Ground-state bootstrap of a double well coupled to three harmonic modes

On the whole of ℝ⁴, with ħ = 1, H = ½(p_x² + p_y² + p_z² + p_w²) + V and
  V = (x² − 1)² + 0.25y² + 0.5x²y² + 0.5z² + 3x²z² + 0.5(w − x²)².
Bound the ground energy E₀ on both sides.

Bounds, including derived ones, are rounded outwards (lower ones down, upper ones up). Widths and growth factors come from the printed numbers, and keep two significant digits.

Expanded, V = 1.5x⁴ + 0.5x²y² + 3x²z² − x²w − 2x² + 0.25y² + 0.5z² + 0.5w² + 1. The ground state is invariant under z → −z, y → −y and x → −x. The partial derivatives of V are
  V_x = 6x³ + xy² + 6xz² − 2xw − 4x
  V_y = x²y + 0.5y
  V_z = 6x²z + z
  V_w = −x² + w
Stationarity, ⟨[H, O]⟩ = 0, gives
  O = xp_x: ⟨p_x²⟩ = 6⟨x⁴⟩ + ⟨x²y²⟩ + 6⟨x²z²⟩ − 2⟨x²w⟩ − 4⟨x²⟩
  O = yp_y: ⟨p_y²⟩ = ⟨x²y²⟩ + 0.5⟨y²⟩
  O = zp_z: ⟨p_z²⟩ = 6⟨x²z²⟩ + ⟨z²⟩
  O = wp_w: ⟨p_w²⟩ = −⟨x²w⟩ + ⟨w²⟩
  O = p_w: −⟨x²⟩ + ⟨w⟩ = 0
So E₀ = ⟨ε⟩, with ε = 4.5x⁴ + 1.5x²y² + 9x²z² − 2.5x²w − 4x² + 0.5y² + z² + w² + 1.

Every state has ⟨O†O⟩ ≥ 0, and the ground state also has ⟨O†[H, O]⟩ ≥ 0, as O cannot lower its energy. For O = ∂_x + W, with a polynomial W, these are ⟨P⟩ ≥ 0 and ⟨N⟩ ≥ 0, where
  P = xV_x + W² − W_x, N = ½V_xx − 2WV_x + 0.5|∇W|², and likewise in the other variables.

From below:
  O = ∂_x + 0.5x: P₁ = 6x⁴ + x²y² + 6x²z² − 2x²w − 3.75x² − 0.5
  O = ∂_y + 0.7y: P₂ = x²y² + 0.99y² − 0.7
  O = ∂_z + z: P₃ = 6x²z² + 2z² − 1
  O = ∂_w + w − x²: P₄ = x⁴ − 3x²w + 2w² − 1
  ε − 0.5P₁ − 0.5P₂ − 0.5P₃ − 0.5P₄ = x⁴ + 0.5x²y² + 3x²z² − 2.125x² + 0.005y² + 2.6
This equals 1.4 + 0.005y² + 0.5x²y² + 3x²z² + vᵀGv, where the positive pivots of G's Gaussian elimination show that it is a sum of squares:
  v = (x², 1), G = [1, −1.0625; −1.0625, 1.2], pivots ≈ 1.0, 0.071
Hence E₀ ≥ 1.4.

From above:
  O = ∂_x + 5.5x: N₅ = −66x⁴ − 11x²y² − 66x²z² + 22x²w + 53x² + 0.5y² + 3z² − w + 13.125
  O = ∂_y + 1.4y: N₆ = −2.8x²y² + 0.5x² − 1.4y² + 1.23
  O = ∂_z + 3.1z: N₇ = −37.2x²z² + 3x² − 6.2z² + 5.305
  O = ∂_w + w: N₈ = 2x²w − 2w² + 1
  −ε − 0.073N₅ − 0.39N₆ − 0.2N₇ − 0.51N₈ + 0.04V_w = 0.318x⁴ + 0.395x²y² + 3.258x²z² − 0.126x²w − 0.704x² + 0.0095y² + 0.021z² + 0.02w² + 0.113w − 4.008825
This equals −4.5 + 0.0095y² + 0.395x²y² + 0.021z² + 3.258x²z² + vᵀGv:
  v = (w, x², 1), G = [0.02, −0.063, 0.0565; −0.063, 0.318, −0.352; 0.0565, −0.352, 0.491175], pivots ≈ 0.020, 0.12, 0.078
Hence E₀ ≤ 4.5.

Give weight 1 to x, y and z and weight 2 to w and each momentum. Both conditions, for all O up to a total weight, and stationarity, for products of two such O, form a semidefinite program in the moments. Its least and greatest ⟨H⟩ bound E₀, and its duals are checked exactly. The width between the bounds is relative to the zero-point energy, E₀ − min V ≈ 2.87.

constraints | free moments | lower | upper | width | seconds
⟨V⟩ with position moments only | 14 | 0 | none | — | 0.09
weight 2, without ⟨O†[H, O]⟩ ≥ 0 | 13 | 1.47 | none | — | 0.1
weight 2 (15 operators) | 13 | 1.47 | 4.37 | 1.0 | 0.2
weight 3 (40 operators) | 41 | 2.853 | 3.10 | 0.086 | 0.5
weight 4 (100 operators) | 96 | 2.87086 | 2.8736 | 9.5×10⁻⁴ | 4
weight 5 (216 operators) | 229 | 2.8709707 | 2.8709814 | 3.7×10⁻⁶ | 46

Trial states give E₀ ≤ 2.924 (Hartree product) and E₀ ≤ 2.8709743 (20 oscillator states a variable). The bootstrap's upper bound passes the first at weight 4.

With constraints left out at weight 4, each bound's distance from the opposite end of the best interval, [2.8709707, 2.8709743], grows by the factor in brackets:

restriction | lower | upper
no product of two momenta | 2.8694 (×14) | 2.8794 (×3.2)
no O above weight 2 mixes variables | 2.801 (×610) | 3.22 (×130)
⟨O†[H, O]⟩ ≥ 0 only to weight 3, stationarity kept | 2.8620 (×79) | 3.09 (×83)
no O of weight 4 acts on y | 2.87019 (×6.9) | 2.889 (×6.9)
no O of weight 4 acts on z | 2.8678 (×28) | 2.941 (×27)

The same constraints bound other means. The further columns are uncertified.

mean of | certified at weight 4 | a loose optimum at weight 2, without ⟨O†[H, O]⟩ ≥ 0 | Hartree product state
w | [0.3468, 0.3480] | 1.06 | 0.32
x² | [0.3468, 0.3480] | 1.056 | 0.32
y² | [0.55535, 0.55595] | 0.71 | 0.55
z² | [0.3095, 0.3108] | 0.50 | 0.29
w² | [0.64679, 0.64761] | 1.62 | 0.60
x²y² | [0.17479, 0.17547] | 0 within 10⁻⁴ | 0.18
z²w² | [0.19315, 0.19379] | not fixed | 0.18
y²w² | [0.35153, 0.35191] | not fixed | 0.33
x⁴ | [0.3076, 0.3091] | 1.115 | 0.26

The loose optimum has ⟨x⁴⟩/⟨x²⟩² = 1.00, as if |x| took a single value, while the true ratio is in [2.539, 2.571]. The covariance of x² and y² is in [−0.0187, −0.0171], so they are anticorrelated. The harmonic approximation min V + ½Σω, with min V ≈ 0 and ω ≈ 0.80, 1.22, 2.65, 3.51, gives 4.09, which is provably too high.